Bounds on the spin states of a tetrahedral d³ complex

The cluster has eight orbitals and nine electrons, with model parameters in eV:
- ion A: orbitals xz, yz, xy, z² and x²−y² at ε = −0.5, with xz, yz and xy raised by 2; U = 3, J = 0.5
- ligand L: orbitals xz, yz and xy at ε = 0; no interaction
Each atom has Σ εᵢnᵢ + U Σ nᵢ↑nᵢ↓, plus Kanamori's (U − 5J/2)nᵢnⱼ − 2J Sᵢ·Sⱼ + J(c†ᵢ↑c†ᵢ↓cⱼ↓cⱼ↑ + h.c.) for each pair of its orbitals. The hopping −t Σσ (c†ᵢσ cⱼσ + h.c.) has t = 1.2 for A(xz)–L(xz), A(yz)–L(yz) and A(xy)–L(xy). Ligand orbitals are named after the d orbitals whose symmetry they share.

E(S) is this finite model's lowest energy with total spin S, measured from 4.85 eV, the rounded minimum without hopping. Which spin is lowest, and how much of the Hilbert space does a proof need?

Bounds are rounded outwards (lower ones down, upper ones up, after a tiny safety margin that can shift even round values). Unless stated otherwise, differences and percentages come from the printed numbers.

Write n(s) for an atom with n electrons and spin s. The atomic multiplets used below are
- A: 3(1/2) at 4.854; 3(3/2) at 5; 4(2) at 11; 4(1) at 11.392, 13 and 14.5; 4(0) at 12.392; 5(5/2) at 18.5; 5(3/2) at 19.438, 21 and 22; 5(1/2) at 20.938
- L: 0 for any filling

Sort the states of spin S into classes by the multiplet on each atom. If a state's parts have lengths xₖ, then ⟨H⟩ ≥ Σ fₖxₖ² − 2Σ τₖₗxₖxₗ, where fₖ is class k's atomic energy and τₖₗ, for l < k, is the norm of the hopping between two classes. So this comparison matrix's lowest eigenvalue bounds E(S) from below. H also conserves the parity of the electron count in each of {A(xz), L(xz)}, {A(yz), L(yz)}, {A(xy), L(xy)}, A(z²) and A(x²−y²), so each parity sector can have its own matrix, and E(S) is at least the least of their bounds. Numerically a lowest state lies in (even, even, even, even, odd) for S = 1/2 and (even, even, odd, odd, odd) for S = 3/2 and 5/2. There the matrix has 33 classes for S = 1/2, 21 classes for S = 3/2 and nine classes for S = 5/2, of which the table lists the main ones.

class | A L | f | τ to earlier rows, S = 1/2 | τ to earlier rows, S = 3/2 | τ to earlier rows, S = 5/2 | x² at the bound, S = 1/2 | true weight
1 | 3(1/2) 6(0) | 0.004 | – | no such state | no such state | 0.842 | 0.847
2 | 3(3/2) 6(0) | 0.15 | no such state | – | no such state | – | –
3 | 4(2) 5(1/2) | 6.15 | no such state | 1.90 to 2 | – | – | –
4 | 4(1) 5(1/2) | 6.542 | 2.53 to 1 | no such state | no such state | 0.117 | 0.115
5 | 4(0) 5(1/2) | 7.542 | 1.46 to 1 | no such state | no such state | 0.031 | 0.030
6 | 4(1) 5(1/2) | 8.15 | no such state | 1.77 to 2 | no such state | – | –
7 | 4(1) 5(1/2) | 9.65 | no such state | 0.693 to 2 | no such state | – | –
8 | 5(5/2) 4(0) | 13.65 | no such state | no such state | 1.20 to 3 | – | –
9 | 5(5/2) 4(1) | 13.65 | no such state | 1.86 to 3 | 1.42 to 3 | – | –
10 | 5(3/2) 4(1) | 14.588 | 2.76 to 4 | no such state | no such state | 0.004 | 0.004
11 | 5(1/2) 4(0) | 16.088 | 1.89 to 4, 1.50 to 5 | no such state | no such state | 0.003 | 0.002
12 | 5(3/2) 4(0) | 16.15 | no such state | 1.50 to 3, 1.44 to 6 | no such state | – | –
13 | 5(3/2) 4(1) | 16.15 | no such state | 0.900 to 3, 1.82 to 6 | 1.47 to 3 | – | –
14 | 5(3/2) 4(1) | 17.15 | no such state | 0.520 to 3, 1.02 to 6, 1.26 to 7 | 0.849 to 3 | – | –
the rest | … | … | … | … | … | 0.003 | 0.002

With their entries unrounded, the whole matrices' lowest eigenvalues are at least −1.2230, −0.8791 and 5.4244. Next, keep all states below a cut in f. Alone they give an upper bound. Keeping their coupling to the rest, whose own block is replaced by floors from its comparison matrix, gives a lower bound. For S = 1/2 the cuts keep 2, 14, 40, 172 and 370 of 2352 states. The last row is a verified diagonalization, and the others took 62 s in all.

method | E(1/2) | E(3/2) | E(5/2)
classes by charge alone | ≥ −1.368 | ≥ −0.989 | ≥ 5.592
classes by multiplet | ≥ −1.233 | ≥ −0.906 | ≥ 5.242
classes by multiplet and parity | ≥ −1.223 | ≥ −0.880 | ≥ 5.424
cut at 1 eV | [−1.223, 0.005] | [−0.880, 0.151] | ≥ 5.424
cut at 3 eV | [−1.223, 0.005] | [−0.880, 0.151] | ≥ 5.424
cut at 6 eV | [−1.223, 0.005] | [−0.880, 0.151] | ≥ 5.424
cut at 10 eV | [−1.223, −1.085] | [−0.879, −0.766] | [5.578, 6.151]
cut at 16 eV | [−1.210, −1.135] | [−0.852, −0.783] | [5.654, 5.891]
all states | [−1.2048, −1.2047] | [−0.8460, −0.8459] | [5.6689, 5.6690]

For S = 1/2 the multiplet bound in the sector shown misses the last row's upper end by 0.0183 eV, or 1.5% of |E(1/2)|, which measures the gain from hopping. Making the true state's couplings between classes all negative accounts for 1% of the unrounded slack; that part is interference around loops of classes. Finer classes needn't help: for S = 5/2, splitting the charge classes by multiplet lowers the bound. The ground state is a doublet, as the same diagonalization puts the spins not shown at or above 13.53 eV, and the quartet is 358.7 to 358.9 meV higher. Given its upper bound, the rows down to classes by charge alone already exclude the other spins shown.

With every hopping scaled, the bound by multiplet and parity and a numerical eigenvector give these brackets.

factor | E(1/2) | E(3/2) | E(5/2) | width/|E(1/2)|
0.25 | [−0.07471, −0.07462] | [0.08501, 0.08517] | [6.103, 6.120] | 0.12%
0.5 | [−0.3097, −0.3083] | [−0.1094, −0.1071] | [5.965, 6.028] | 0.45%
1.5 | [−2.666, −2.589] | [−2.137, −1.990] | [4.560, 5.097] | 3.0%
2 | [−4.554, −4.358] | [−3.846, −3.457] | [3.417, 4.340] | 4.5%